OHe⁹⁺ at a bond length of 0.2, 2pσ state: a lower bound for an excited state, by cutting at its nodes

An electron moves around two fixed nuclei on the z axis: A, of charge 8, at z = −0.1, and B, of charge 2, at z = 0.1. Its distances are a from A and b from B. In atomic units, without the constant Coulomb energy between A and B,
  H = −∇²/2 + V, with V = −8/a − 2/b.
Use the prolate spheroidal coordinates λ = 5(a + b) and μ = 5(a − b), and let p = λ² − μ², so that λ ≥ 1, −1 ≤ μ ≤ 1 and V = 60μ/p − 100λ/p. The eigenfunctions with angular momentum 0 about the axis can be taken to be a function of λ times a function of μ. E is the energy of the one with no nodes in λ and one node in μ, named here by its united-atom limit. Numerically, E ≈ −13.3537 (computed). The task is to prove E ≥ −13.38 without a basis set.

On functions of λ and μ, 0.02p(H + 13.38) acts as the sum of
  L = −(λ² − 1)∂²/∂λ² − 2λ∂/∂λ + 0.2676λ² − 2λ and
  M = −(1 − μ²)∂²/∂μ² + 2μ∂/∂μ + 1.2μ − 0.2676μ².
Let F be L's eigenvalue with no nodes, and G be M's with one node. If −13.38 is replaced by a higher energy, F + G falls, because p > 0, and it vanishes at E. So the claim is that F + G ≥ 0. Numerically F ≈ −1.97328 and G ≈ 1.97835, so the two lower bounds can afford to lose 0.00507 between them.

To bound an eigenvalue with n nodes, cut the range at any n points. Vanishing there is n conditions, so by the min–max principle the eigenvalue is at least the lowest of the pieces' own lowest eigenvalues, for functions that vanish at the cuts. Nothing is lost if the cuts are at the true nodes. By Barta's inequality, a piece's lowest eigenvalue is at least the infimum of w = Lφ/φ, or Mφ/φ, for any smooth φ that is positive inside it. Take φ to be exp(−S) times a factor that vanishes at the cuts, with separate coefficients in S on each piece. Each round works on one variable, and first tries moving its cuts, if any are free to move. If there are none, or that wins back too little of the loss, it adds a term instead. The terms to try are drawn at random from a short list, with some constants sized from the computed mean of λ. They are judged by the total over the pieces, since moving the cuts can share out a gain. Optimized values are only computed. The losses come from the printed numbers, as does the final percentage, which is rounded up.

λ needs no cut.
On λ ≥ 1, with φ = exp(−αλ),
  w = −α²(λ² − 1) + (2α − 2)λ + 0.2676λ².
The best choice is α ≈ 0.282, for which inf w ≈ −2.66.

First cut μ at the node of the united atom's spherical harmonic, μ = 0.
On −1 ≤ μ ≤ 0, with φ = −μ exp(−αμ),
  w = 2α(1 − μ²)/μ + 2 − α²(1 − μ²) + (1.2 − 2α)μ − 0.2676μ².
The best choice is α ≈ 0.000, for which inf w ≈ 0.53.
On 0 ≤ μ ≤ 1, with φ = μ exp(−αμ),
  w = 2α(1 − μ²)/μ + 2 − α²(1 − μ²) + (1.2 − 2α)μ − 0.2676μ².
The best choice is α ≈ 0.103, for which inf w ≈ 2.71.

Round 1. The bounds lose 0.69 on F and 1.4 on G, so work on G. The lowest piece is −1 ≤ μ ≤ 0. A piece's level rises as it shrinks, so adjust the cut numerically, towards equal bounds. Rounded, the new cut is at μ = −0.277, and inf w on the pieces is 1.899 and 1.899.

Round 2. The bounds lose 0.69 on F and 0.079 on G, so work on F. The best S is about 0.28λ, for which w is −1.38, −2.29, −2.43, 6.86 and 66.32 at λ = 1.2, 2.4, 4.9, 10.9 and 22.9. Try another term in S:
  term | inf w
  λ³ | not tried, as it would send w to −∞ for large λ
  1/λ | −2.358
  1/(3 + λ) | −2.012
Keep 1/(3 + λ), so that S = αλ + β/(3 + λ).

Round 3. The bounds lose 0.039 on F and 0.079 on G, so work on G. An attempt to move the cut gains little. The piece whose bound is furthest below its own computed level is −0.277 ≤ μ ≤ 1, where the best S is about 0.30003μ, for which w is 2.069, 2.074, 2.048, 2.012 and 1.932 at μ = −0.2, 0.1, 0.4, 0.6 and 0.9. Try another term in S:
  term | inf w on each piece
  1/(2 − μ) | 1.9491, 1.9728
  1/(2 + μ) | 1.9421, 1.9804
  μ² | 1.9495, 1.9888
  ln(2 − μ) | 1.9497, 1.9803
Keep μ², which has the highest total, so that S = αμ + βμ².

Round 4. The bounds lose 0.039 on F and 0.029 on G, so work on F. The best S is about 0.47077λ + 7.9/(3 + λ), for which w is −1.866, −2.012, −1.990, −1.713 and 5.761 at λ = 1.2, 2.4, 4.9, 10.9 and 22.9. Try another term in S:
  term | inf w
  ln(λ) | −1.9787
  ln(3 + λ) | −2.0035
  λ³ | not tried, as it would send w to −∞ for large λ
Keep ln(λ), so that S = αλ + β/(3 + λ) + γ ln(λ).

Round 5. The bounds lose 0.0054 on F and 0.029 on G, so work on G. The lowest piece is −1 ≤ μ ≤ −0.277. A piece's level rises as it shrinks, so adjust the cut numerically, towards equal bounds. Rounded, the new cut is at μ = −0.28223, and inf w on the pieces is 1.97736 and 1.97735.

Round 6. The bounds lose 0.0054 on F and 0.0010 on G, so work on F. The best S is about 0.48028λ + 4.6947/(3 + λ) − 0.31 ln(λ), for which w is −1.9711, −1.9781, −1.9781, −1.5014 and 5.5502 at λ = 1.2, 2.4, 4.9, 10.9 and 22.9. Try another term in S:
  term | inf w
  ln(1 + λ) | −1.9770
  1/λ | −1.9772
  ln(3 + λ) | −1.9779
Keep ln(1 + λ), so that S = αλ + β/(3 + λ) + γ ln(λ) + δ ln(1 + λ).

Round 7. The bounds lose 0.0037 on F and 0.0010 on G, so work on F. The best S is about 0.502766λ + 2.4327/(3 + λ) − 0.293 ln(λ) − 0.36 ln(1 + λ), for which w is −1.9674, −1.9769, −1.9746, −1.8550 and 0.6329 at λ = 1.2, 2.4, 4.9, 10.9 and 22.9. Try another term in S:
  term | inf w
  λ³ | not tried, as it would send w to −∞ for large λ
  1/λ | −1.97349
  1/(1 + λ) | −1.97356
Keep 1/λ, so that S = αλ + β/(3 + λ) + γ ln(λ) + δ ln(1 + λ) + η/λ.

The bounds are now about −1.97349 and 1.97735, whose sum is safely positive. So it is enough to prove F ≥ −1.975 and G ≥ 1.975. On each piece, try subsets of the terms, and keep the fewest that leave room for rounding. Round their coefficients one at a time, optimizing the rest again. With these rounded coefficients, each piece's inequality is one for a polynomial on an interval, and is proved by Bernstein subdivision:
  λ ≥ 1: φ = exp(−S) with S = 0.5147λ + 0.54/(3 + λ) − 0.52 ln(λ) − 0.36 ln(1 + λ) − 0.1/λ gives w ≥ −1.975
  −1 ≤ μ ≤ −0.28223: φ = (−0.28223 − μ) exp(−S) with S = 0.297μ − 0.016μ² gives w ≥ 1.975
  −0.28223 ≤ μ ≤ 1: φ = (0.28223 + μ) exp(−S) with S = 0.298μ − 0.02μ² gives w ≥ 1.975
Hence F + G ≥ 0, and E ≥ −13.38, which is within 0.20% of the computed E.